A local average in the lattice gas with at most two particles to a bond on the honeycomb lattice

The infinite honeycomb lattice has sites A and B in each cell (x,y). The bonds are A–B, A–B(−1,0), A–B(0,−1) and their translates, where a bare letter means cell 0. Each site holds n = 0 to 2 particles, and cᵢⱼ is 1 if nᵢ + nⱼ > 2 and otherwise 0. The Boltzmann weight has a factor (1 − cᵢⱼ) for each bond and (1/2)^nᵢ for each site. Bound ⟨nᵢ⟩ on site A, averaged over the lattice's symmetries, in any periodic Gibbs state.

Bounds are rounded outwards (lower ones down, upper ones up), and the gaps between them come from the printed numbers.

Averaging over lattice symmetries keeps a state Gibbs. In a Gibbs state any finite set of free sites has Boltzmann probabilities given its boundary (the Dobrushin–Lanford–Ruelle equations), but the boundary's distribution is unknown. So any quantity's average lies between its least and greatest conditional mean, and terms that average to zero by symmetry may be added to it first. The tables give these conditional means, with one boundary state for each distinct row of means, and in each ⟨X⟩ is the wanted average. Boundary states that break an exclusion, or leave the free sites no allowed state, cannot occur and are left out.

Let site 0 = A be free, with the boundary 1 = B, 2 = B(−1,0), 3 = B(0,−1). Take X = n₀, Y = n₀², V = (n₁² + n₂² + n₃²)/3 and W = (n₁ + n₂ + n₃)/3. By symmetry ⟨Y⟩ = ⟨V⟩ and ⟨X⟩ = ⟨W⟩.
boundary | odds 0:1:2 | X | Y | V | W | X − (1/6)(Y − V) − (1/6)(X − W) | X − (1/22)(Y − V) − (3/22)(X − W)
000 | 4:2:1 | 4/7 | 6/7 | 0 | 0 | 1/3 | 5/11
001 | 2:1:0 | 1/3 | 1/3 | 1/3 | 1/3 | 1/3 | 0.333
002 | 1:0:0 | 0 | 0 | 4/3 | 2/3 | 1/3 | 0.152
011 | 2:1:0 | 1/3 | 1/3 | 2/3 | 2/3 | 0.444 | 0.394
012 | 1:0:0 | 0 | 0 | 5/3 | 1 | 0.444 | 0.212
022 | 1:0:0 | 0 | 0 | 8/3 | 4/3 | 0.667 | 0.303
111 | 2:1:0 | 1/3 | 1/3 | 1 | 1 | 0.556 | 5/11
112 | 1:0:0 | 0 | 0 | 2 | 4/3 | 0.556 | 0.273
122 | 1:0:0 | 0 | 0 | 3 | 5/3 | 0.778 | 0.364
222 | 1:0:0 | 0 | 0 | 4 | 2 | 1.000 | 5/11
X − (1/6)(Y − V) − (1/6)(X − W) is least at 000, 001 and 002, so ⟨X⟩ ≥ 1/3. X − (1/22)(Y − V) − (3/22)(X − W) is greatest at 000, 111 and 222, so ⟨X⟩ ≤ 5/11.

Let sites 0 = B(−1,0) and 1 = A be free, with the boundary 2 = A(−1,0), 3 = A(−1,1), 4 = B, 5 = B(0,−1). Take X = (n₀ + n₁)/2, Y = (n₀² + n₁²)/2, V = (n₂² + n₃² + n₄² + n₅²)/4 and W = (n₂ + n₃ + n₄ + n₅)/4. By symmetry ⟨Y⟩ = ⟨V⟩ and ⟨X⟩ = ⟨W⟩.
boundary | odds 00:01:02:10:11:20 | X | Y | V | W | X − (7/31)(Y − V) + (3/31)(X − W) | X − (8/129)(Y − V) − (1/37)(X − W)
0000 | 4:2:1:2:1:1 | 5/11 | 7/11 | 0 | 0 | 11/31 | 0.4028
0001 | 4:2:0:2:1:1 | 2/5 | 1/2 | 1/4 | 1/4 | 0.358 | 0.380
0002 | 4:0:0:2:0:1 | 2/7 | 3/7 | 1 | 1/2 | 0.394 | 0.327
0011 | 4:2:0:2:1:1 | 2/5 | 1/2 | 1/2 | 1/2 | 0.390 | 0.4027
0012 | 4:0:0:2:0:1 | 2/7 | 3/7 | 5/4 | 3/4 | 0.426 | 0.349
0022 | 4:0:0:2:0:1 | 2/7 | 3/7 | 2 | 1 | 0.571 | 0.402
0101 | 4:2:0:2:1:0 | 1/3 | 1/3 | 1/2 | 1/2 | 11/31 | 0.348
0102 | 2:0:0:1:0:0 | 1/6 | 1/6 | 5/4 | 3/4 | 11/31 | 0.250
0111 | 4:2:0:2:1:0 | 1/3 | 1/3 | 3/4 | 3/4 | 0.387 | 0.370
0112 | 2:0:0:1:0:0 | 1/6 | 1/6 | 3/2 | 1 | 0.387 | 0.272
0122 | 2:0:0:1:0:0 | 1/6 | 1/6 | 9/4 | 5/4 | 0.532 | 0.325
0202 | 1:0:0:0:0:0 | 0 | 0 | 2 | 1 | 11/31 | 0.151
0212 | 1:0:0:0:0:0 | 0 | 0 | 9/4 | 5/4 | 0.387 | 0.173
0222 | 1:0:0:0:0:0 | 0 | 0 | 3 | 3/2 | 0.532 | 0.227
1111 | 4:2:0:2:1:0 | 1/3 | 1/3 | 1 | 1 | 0.419 | 0.393
1112 | 2:0:0:1:0:0 | 1/6 | 1/6 | 7/4 | 5/4 | 0.419 | 0.294
1122 | 2:0:0:1:0:0 | 1/6 | 1/6 | 5/2 | 3/2 | 0.565 | 0.347
1212 | 1:0:0:0:0:0 | 0 | 0 | 5/2 | 3/2 | 0.419 | 0.196
1222 | 1:0:0:0:0:0 | 0 | 0 | 13/4 | 7/4 | 0.565 | 0.249
2222 | 1:0:0:0:0:0 | 0 | 0 | 4 | 2 | 0.710 | 0.302
X − (7/31)(Y − V) + (3/31)(X − W) is least at 0000, 0101 and two other rows, so ⟨X⟩ ≥ 11/31. X − (8/129)(Y − V) − (1/37)(X − W) is greatest at 0000, so ⟨X⟩ ≤ 0.4028.

Using every such identity gives a linear program for the boundary states' probabilities. Each row below adds one set of free sites, which replaces any that it contains. Gaps are relative to |⟨nᵢ⟩|, which is 0.369 at the last row's midpoint.
region added | unknowns | ⟨nᵢ⟩ ≥ | ⟨nᵢ⟩ ≤ | gap | time
each single site | 10 | 0.333 | 0.455 | 33% | <0.01 s
B(−1,0), A | 27 | 0.360 | 0.374 | 3.8% | <0.01 s
B(0,−1), A(1,−1), A | 135 | 0.3668 | 0.3734 | 1.8% | 0.03 s
A, B, A(1,0), A(0,1) | 138 | 0.3670 | 0.3734 | 1.7% | 0.05 s
B(0,−1), A(1,−1), A, B, A(1,0) | 543 | 0.3671 | 0.3703 | 0.87% | 2 s
B(0,−1), A(1,−1), B(1,−1), A, B, A(1,0) | 230 | 0.3671 | 0.3703 | 0.87% | 0.3 s

In row 3, the range is [0.0000, 0.5715] from one region and its own symmetries alone, [0.3617, 0.3749] with identities between single sites and [0.3666, 0.3734] with those between pairs. The largest shifts, in total variation, that each neighbour alone can cause in a site's distribution sum to as much as 3×3/7 ≈ 1.29, so Dobrushin's criterion does not apply. With the weight (1/2)^(nᵢ) changed to w^(nᵢ), row 3 gives [0.1912, 0.1915] at w = 1/5, [0.2836, 0.2855] at w = 1/3, [0.4268, 0.4406] at w = 2/3 and [0.4641, 0.4846] at w = 4/5.